10 repelling beads joined by 9 springs into a tree

Classical beads a to j move in three dimensions. Each of the springs ab, bc, cd, ci, de, dg, ef, gh, ij has the energy r²/2, and each of the 45 pairs of beads adds 1/r³, r being their distance. Springs can cross. Enclose the lowest energy E₀.

Bounds are rounded outwards (lower ones down, upper ones up), the best c down, and energies in other dimensions up. Gaps come from the printed bounds.

For any w > 0, 1/r³ ≥ m(w) − wr²/2 with m = (5/2)(w/3)^(3/5), and equality at w = 3/r⁵. Giving each pair a weight w leaves Σ m(w) plus a quadratic form in the positions, with the matrix Ω = L − L(w), where L is the springs' graph Laplacian and L(w) that of the weights. So Ω ⪰ 0 proves E₀ ≥ Σ m(w).

Equal weights. The degrees are 1, 2, 3, 3, 2, 1, 2, 1, 2, 1, and det(λ − L) = λ(λ − 2)(λ² − 5λ + 1)(λ² − 3λ + 1)²(λ² − 5λ + 5). Its lowest nonzero root, 0.2087, must cover the eigenvalue 10w of L(w), so w = 0.02087 and E₀ ≥ 5.70.

Paths. There are 9, 10, 12, 10, 4 pairs at graph distances D = 1, 2, 3, 4, 5. Try w = c/D⁵. By Cauchy–Schwarz a pair's r² is at most D times the sum of r² along a shortest path, so it loads each spring there by c/D⁴, shared equally among such paths. The loads, divided by c, are
cd: 1 + 4/16 + 8/81 + 8/256 + 4/625 = 1.3864
bc ci de dg: 1 + 3/16 + 5/81 + 5/256 + 2/625 = 1.272
ab ef gh ij: 1 + 1/16 + 2/81 + 3/256 + 2/625 = 1.1021
Loads up to 1 keep Ω ⪰ 0, so c ≈ 0.7213. The unrounded c gives m ≈ 1.0630, 0.1329, 0.0394, 0.0166, 0.0085 and E₀ ≥ 11.56. Testing Ω directly allows c = 0.8071, for 12.37.

Free weights. E is convex in the Gram matrix of the beads, so its minimum in 9 dimensions is easy to find, and its unrounded distances give the best w, here rounded down.
pairs | D | r | w | m
ab ef gh ij | 1 | 1.274 | 0.895 | 1.20993
bc ci de dg | 1 | 1.334 | 0.71 | 1.05299
cd | 1 | 1.378 | 0.603 | 0.95468
ac cj df dh | 2 | 2.607 | 0.0249 | 0.14105
bd ce cg di | 2 | 2.391 | 0.0383 | 0.18264
bi eg | 2 | 2.219 | 0.0557 | 0.22865
ad cf ch dj | 3 | 3.574 | 0.00514 | 0.05473
ai bj eh fg | 3 | 3.339 | 0.00722 | 0.06711
be bg ei gi | 3 | 3.261 | 0.00814 | 0.07212
ae ag bf bh ej fi gj hi | 4 | 4.334 | 0.00196 | 0.03069
aj fh | 4 | 4.293 | 0.00205 | 0.03153
af ah fj hj | 5 | 5.294 | 0.000721 | 0.01684
Ω has the diagonal 0.06, 0.274, 0.84, 0.84, 0.274, 0.06, 0.274, 0.06, 0.274, 0.06, and exact elimination finds only the positive pivots 0.06, 0.09, 0.160, 0.357, 0.152, 0.002, 0.03, 0.0005, 0.003. So E₀ ≥ 12.9102. Weights of 14 digits (<0.01 s) give 12.917993, and with the best of 150 descents in 3D,
12.917993 ≤ E₀ ≤ 12.917994.

Relative to the upper bound, the gap is 56% with equal weights, 11% with paths, 4.2% with the best c and under 0.0001% with free weights. The relaxed optimum spans 3 dimensions (numerically), with Σx² = 27.9, 11.7, 11.7 along its principal axes. The best energies found in 1D (22.0602) and in 2D (12.9457) obey the same bound.